Density-matrix bounds for stibine (SbH₃) as its Sb–H bonds stretch, (8e, 7o)

The model geometry is C3v, with these bond lengths in Å: each Sb–H 1.72. Angle: H1–Sb–H2 91°. From there Sb–H1, Sb–H2 and Sb–H3 are set to r = 1.5, 1.72, 2.1, 2.5, 2.9, 3.4 and 4.3 Å, the pieces moving rigidly. At each point H is the Coulomb Hamiltonian of 8 electrons in the 7 natural orbitals of a ¹A′ CASSCF/def2-SVP (core potential on Sb) solution, with 9 inner orbitals (6 a′, 3 a″) kept full. This finite model is defined by its integrals in double precision, and its lower bounds say nothing about the continuum.

Orbitals at 1.72 Å (Cs labels; main atomic weights):
1 (a′): on Sb; Sb 5s 80%, H 1s 11%
2 (a′): σ(Sb–H); Sb 5p 62%, H 1s 37%
3 (a′): σ(Sb–H1); Sb 5p 43%, H1 1s 38%
4 (a″): σ(Sb–H2, Sb–H3); H2/H3 1s 56%, Sb 5p 43%
5 (a′): σ*(Sb–H1); Sb 5p 55%, H1 1s 29%
6 (a″): σ*(Sb–H2, Sb–H3); Sb 5p 55%, H2/H3 1s 43%
7 (a′): σ*(Sb–H); H 1s 49%, Sb 5p 30%

E(r) is H's lowest singlet eigenvalue, in millihartree (mEh) from −240.967 hartree. The correlation energy will mean its depth below the restricted Hartree–Fock solution of H that is reached from Φ, the closed-shell determinant of these orbitals with most weight in that state. How do the lower bounds hold up along this path, and do MP2 or coupled cluster fall below them?

Energy bounds are rounded outwards (lower ones down, upper ones up), and MP2, CCSD and CCSD(T) energies towards E. The bounds' gaps, and the percentages that follow, come from the printed numbers.

⟨H⟩ is linear in the one- and two-electron density matrices (the moments), so its minimum under conditions that every state obeys is a lower bound, here certified in interval arithmetic. The minimizing moments are called the optimum. With annihilators a, occupations n = a†a and their total N, ⟨B†B⟩ ≥ 0 for any linear combination B of monomials aa (D), a†a† (Q) or a†a (G). For aaa (T1) or a†aa (T2), the three-electron terms cancel in ⟨B†B + BB†⟩ ≥ 0. The moments are spin-invariant, and obey the sum rules ⟨X(N − 8)⟩ = ⟨XS_z⟩ = 0 for X = 1 or a†a.

Full CI gives the trial state Ψ (¹A′), which is numerically exact, so the gaps below are the lower bounds' own slack.
r | natural occupations | weight of Φ | correlation energy | E ≤
1.5 Å | 2.00 1.98 1.97 1.97 0.03 0.03 0.02 | 0.97 | 44.7 | 1.929
1.72 Å | 2.00 1.97 1.96 1.96 0.04 0.04 0.03 | 0.95 | 54.9 | −55.392
2.1 Å | 1.99 1.92 1.91 1.91 0.09 0.09 0.08 | 0.88 | 85.4 | 0.576
2.5 Å | 2.00 1.81 1.80 1.80 0.20 0.20 0.20 | 0.73 | 139 | 93.527
2.9 Å | 2.00 1.59 1.59 1.59 0.41 0.41 0.41 | 0.50 | 217 | 157.260
3.4 Å | 2.00 1.30 1.30 1.29 0.71 0.70 0.70 | 0.22 | 335 | 188.177
4.3 Å | 2.00 1.08 1.08 1.08 0.92 0.92 0.92 | 0.09 | 488 | 196.594

Lower bounds, with each gap as a share of the correlation energy:
r | DQ | DQG | DQG+T1 | DQG+T1+T2
1.5 Å | −41.9 (98%) | −2.69 (10%) | 0.502 (3.2%) | 1.903 (0.058%)
1.72 Å | −92.2 (67%) | −59.99 (8.4%) | −56.828 (2.6%) | −55.424 (0.058%)
2.1 Å | −61.9 (73%) | −4.57 (6.0%) | −1.173 (2.0%) | 0.513 (0.074%)
2.5 Å | −40.0 (96%) | 86.77 (4.9%) | 90.71 (2.0%) | 93.340 (0.13%)
2.9 Å | −110 (123%) | 147.14 (4.7%) | 153.58 (1.7%) | 156.843 (0.19%)
3.4 Å | −165 (105%) | 181.44 (2.0%) | 186.413 (0.53%) | 187.923 (0.076%)
4.3 Å | −230 (87%) | 195.752 (0.17%) | 196.507 (0.018%) | 196.581 (0.0027%)
mean seconds | 0.05 | 0.09 | 0.2 | 1.3

Next is the DQG optimum, uncertified. An eigenvalue is the least value of a condition's mean square over B with coefficients of norm 1 (– if above −10⁻⁵).
r | DQG gap | largest difference from Ψ's occupations | T1 eigenvalue | T2 eigenvalue | gap closed by T1
1.5 Å | 4.619 | 0.0037 | −0.0036 | −0.0051 | 69%
1.72 Å | 4.598 | 0.0058 | −0.0046 | −0.0064 | 69%
2.1 Å | 5.146 | 0.011 | −0.0082 | −0.012 | 66%
2.5 Å | 6.757 | 0.020 | −0.019 | −0.030 | 58%
2.9 Å | 10.12 | 0.0093 | −0.034 | −0.057 | 64%
3.4 Å | 6.737 | 0.056 | −0.061 | −0.10 | 74%
4.3 Å | 0.842 | 0.034 | −0.076 | −0.13 | 90%

At 1.72 Å, Ψ has the leading weights |2222000⟩ 0.947, |2202200⟩ 0.0068, |2220020⟩ 0.0068 (digits are occupations of that point's natural orbitals, in order). The DQG optimum violates T1, for example on orbitals 2 [σ(Sb–H)], 3 [σ(Sb–H1)], 4 [σ(Sb–H2, Sb–H3)], 5 [σ*(Sb–H1)], 6 [σ*(Sb–H2, Sb–H3)] and 7 [σ*(Sb–H)]. Take B₁ = a₆↑a₃↑a₂↑, B₂ = a₅↑a₄↑a₂↑ and B₃ = a₇↑a₄↑a₂↑ (braces are anticommutators).
rounded mean of | Ψ | DQG
{B₁†, B₁} = n₂↑n₃↑n₆↑ + (1−n₂↑)(1−n₃↑)(1−n₆↑) = 1 − n₂↑ − n₃↑ − n₆↑ + n₂↑n₃↑ + n₂↑n₆↑ + n₃↑n₆↑ | 0.0114 | 0.0112
{B₂†, B₂} = n₂↑n₄↑n₅↑ + (1−n₂↑)(1−n₄↑)(1−n₅↑) | 0.0114 | 0.0112
{B₃†, B₃} = n₂↑n₄↑n₇↑ + (1−n₂↑)(1−n₄↑)(1−n₇↑) | 0.0054 | 0.0023
{B₁†, B₂} = [n₂↑ + (1−n₂↑)]a†₃↑a†₆↑a₅↑a₄↑ = a†₃↑a†₆↑a₅↑a₄↑ | −0.0045 | −0.0066
{B₁†, B₃} = [n₂↑ + (1−n₂↑)]a†₃↑a†₆↑a₇↑a₄↑ = a†₃↑a†₆↑a₇↑a₄↑ | 0.0037 | 0.0036
{B₂†, B₃} = [n₂↑n₄↑ − (1−n₂↑)(1−n₄↑)]a†₅↑a₇↑ = −(1 − n₂↑ − n₄↑)a†₅↑a₇↑ | 0.0037 | 0.0036
For B = B₁ + B₂ − 2B₃, the last column gives ⟨B†B + BB†⟩ = 0.0112 + 0.0112 + 4×0.0023 − 2×0.0066 − 4×0.0036 − 4×0.0036 = −0.0104, against 0.0058 in Ψ. Alone, this 3×3 block gives E ≥ −59.91, closing 1.7% of the gap.

That optimum also violates T2, for example on orbitals 5 [σ*(Sb–H1)], 6 [σ*(Sb–H2, Sb–H3)] and 7 [σ*(Sb–H)]. Take B₁ = a†₆↓a₇↑a₅↑, B₂ = a†₅↓a₇↑a₆↑ and B₃ = a†₇↓a₆↑a₅↑.
rounded mean of | Ψ | DQG
{B₁†, B₁} = n₅↑(1−n₆↓)n₇↑ + (1−n₅↑)n₆↓(1−n₇↑) = n₆↓ − n₅↑n₆↓ + n₅↑n₇↑ − n₆↓n₇↑ | 0.0113 | 0.0121
{B₂†, B₂} = (1−n₅↓)n₆↑n₇↑ + n₅↓(1−n₆↑)(1−n₇↑) | 0.0113 | 0.0121
{B₃†, B₃} = n₅↑n₆↑(1−n₇↓) + (1−n₅↑)(1−n₆↑)n₇↓ | 0.0056 | 0.0050
{B₁†, B₂} = −[n₇↑ + (1−n₇↑)]a†₅↑a†₅↓a₆↓a₆↑ = −a†₅↑a†₅↓a₆↓a₆↑ | −0.0050 | −0.0039
{B₁†, B₃} = −[n₅↑ + (1−n₅↑)]a†₇↑a†₇↓a₆↓a₆↑ = −a†₇↑a†₇↓a₆↓a₆↑ | −0.0059 | −0.0077
{B₂†, B₃} = [n₆↑ + (1−n₆↑)]a†₇↑a†₇↓a₅↓a₅↑ = a†₇↑a†₇↓a₅↓a₅↑ | 0.0059 | 0.0077
For B = B₁ − B₂ + 2B₃, the last column gives ⟨B†B + BB†⟩ = 0.0121 + 0.0121 + 4×0.0050 + 2×0.0039 − 4×0.0077 − 4×0.0077 = −0.0096, against 0.0078 in Ψ. Alone, this 3×3 block gives E ≥ −59.97, closing 0.4% of the gap.

At 2.9 Å, where the DQG gap is largest in mEh, Ψ has the leading weights |2222000⟩ 0.495, |2112101⟩ 0.076, |2121011⟩ 0.076. The DQG optimum violates T1, for example on orbitals 4 [σ(Sb–H2, Sb–H3)], 6 [σ*(Sb–H2, Sb–H3)] and 7 [σ*(Sb–H)]. Take B₁ = a₇↓a₇↑a₄↑ and B₂ = a₆↓a₆↑a₄↑.
rounded mean of | Ψ | DQG
{B₁†, B₁} = n₄↑n₇↑n₇↓ + (1−n₄↑)(1−n₇↑)(1−n₇↓) = 1 − n₄↑ − n₇↑ − n₇↓ + n₄↑n₇↑ + n₄↑n₇↓ + n₇↑n₇↓ | 0.159 | 0.164
{B₂†, B₂} = n₄↑n₆↑n₆↓ + (1−n₄↑)(1−n₆↑)(1−n₆↓) | 0.026 | 0.001
{B₁†, B₂} = [n₄↑ + (1−n₄↑)]a†₇↑a†₇↓a₆↓a₆↑ = a†₇↑a†₇↓a₆↓a₆↑ | 0.040 | 0.049
In the last column the cross term's size exceeds the Cauchy–Schwarz limit √(0.164×0.001) = 0.013. For B = B₁ − 3B₂, ⟨B†B + BB†⟩ = 0.164 + 9×0.001 − 6×0.049 = −0.121, against 0.153 in Ψ. Alone, this 2×2 block gives E ≥ 147.24, closing 1.0% of the gap.

That optimum also violates T2, for example on orbitals 3 [σ(Sb–H1)], 5 [σ*(Sb–H1)], 6 [σ*(Sb–H2, Sb–H3)] and 7 [σ*(Sb–H)]. Take B₁ = a†₅↓a₇↑a₃↓, B₂ = a†₆↓a₆↑a₃↓ and B₃ = a†₇↓a₅↑a₃↓.
rounded mean of | Ψ | DQG
{B₁†, B₁} = n₃↓(1−n₅↓)n₇↑ + (1−n₃↓)n₅↓(1−n₇↑) = n₅↓ − n₃↓n₅↓ + n₃↓n₇↑ − n₅↓n₇↑ | 0.190 | 0.192
{B₂†, B₂} = n₃↓n₆↑(1−n₆↓) + (1−n₃↓)(1−n₆↑)n₆↓ | 0.096 | 0.092
{B₃†, B₃} = n₃↓n₅↑(1−n₇↓) + (1−n₃↓)(1−n₅↑)n₇↓ | 0.038 | 0.011
{B₁†, B₂} = −[n₃↓ + (1−n₃↓)]a†₆↓a†₇↑a₆↑a₅↓ = −a†₆↓a†₇↑a₆↑a₅↓ | 0.027 | 0.029
{B₁†, B₃} = −[n₃↓ + (1−n₃↓)]a†₇↑a†₇↓a₅↓a₅↑ = −a†₇↑a†₇↓a₅↓a₅↑ | −0.040 | −0.049
{B₂†, B₃} = −[n₃↓ + (1−n₃↓)]a†₆↑a†₇↓a₆↓a₅↑ = −a†₆↑a†₇↓a₆↓a₅↑ | 0.027 | 0.029
For B = B₁ − B₂ + 3B₃, the last column gives ⟨B†B + BB†⟩ = 0.192 + 0.092 + 9×0.011 − 2×0.029 − 6×0.049 − 6×0.029 = −0.143, against 0.172 in Ψ. Alone, this 3×3 block gives E ≥ 147.23, closing 0.9% of the gap.

At 4.3 Å, Ψ has the leading weights |2121110⟩ 0.093, |2211101⟩ 0.093, |2222000⟩ 0.091. The DQG optimum violates T1, for example on orbitals 2 [σ(Sb–H1)], 5 [σ*(Sb–H)] and 6 [σ*(Sb–H1)]. Take B₁ = a₅↓a₅↑a₂↑ and B₂ = a₆↓a₆↑a₂↑.
rounded mean of | Ψ | DQG
{B₁†, B₁} = n₂↑n₅↑n₅↓ + (1−n₂↑)(1−n₅↑)(1−n₅↓) = 1 − n₂↑ − n₅↑ − n₅↓ + n₂↑n₅↑ + n₂↑n₅↓ + n₅↑n₅↓ | 0.329 | 0.247
{B₂†, B₂} = n₂↑n₆↑n₆↓ + (1−n₂↑)(1−n₆↑)(1−n₆↓) | 0.000 | 0.000
{B₁†, B₂} = [n₂↑ + (1−n₂↑)]a†₅↑a†₅↓a₆↓a₆↑ = a†₅↑a†₅↓a₆↓a₆↑ | 0.002 | 0.083
For B = B₁ − 2B₂, the last column gives ⟨B†B + BB†⟩ = 0.247 + 4×0.000 − 4×0.083 = −0.085, against 0.321 in Ψ. Alone, this 2×2 block gives E ≥ 195.789, closing 4.4% of the gap.

MP2, CCSD (iterated from the CISD amplitudes) and CCSD(T) are floating-point values for the same H, on the restricted Hartree–Fock solution that Φ relaxes to. A value below a lower bound is marked with the first rung that shows it. A – means that the method was not run, the reference being too poor, or did not converge. Unmarked values lie above E.
r | HOMO–LUMO gap (hartree) | MP2 | CCSD | CCSD(T)
1.5 Å | 0.72 | 16.4 | 2.021 | 1.953
1.72 Å | 0.64 | −35.5 | −55.272 | −55.361
2.1 Å | 0.51 | 36.4 | 0.729 | 0.578
2.5 Å | 0.40 | 157.8 | 93.15 < DQG+T1+T2 | 92.84 < DQG+T1+T2
2.9 Å | 0.31 | 261.7 | 145.3 < DQG | 144.5 < DQG
3.4 Å | 0.23 | 340.5 | 79.6 < DQG | 76.1 < DQG
4.3 Å | 0.11 | 386.8 | – | –
CCSD is below this H's exact energy at 2.5 Å, 2.9 Å and 3.4 Å, at 3.4 Å by at least 187.923 − 79.6 = 108.323 mEh (32% of the correlation energy). CCSD(T) is below this H's exact energy at 2.5 Å, 2.9 Å and 3.4 Å, at 3.4 Å by at least 187.923 − 76.1 = 111.823 mEh (33% of the correlation energy).

One point's lower bound and another's upper bound enclose E(4.3 Å) − E(1.72 Å), which the trial energies put at 251.986.
conditions | at least | at most | width over that
DQG | 195.752 − (−55.392) = 251.144 | 196.594 − (−59.99) = 256.584 | 2.2%
DQG+T1 | 196.507 − (−55.392) = 251.899 | 196.594 − (−56.828) = 253.422 | 0.60%
DQG+T1+T2 | 196.581 − (−55.392) = 251.973 | 196.594 − (−55.424) = 252.018 | 0.018%
DQG proves that 1.72 Å is the lowest of these points in this orbital space, whereas DQ cannot rule out 2.1 Å, 2.9 Å, 3.4 Å or 4.3 Å.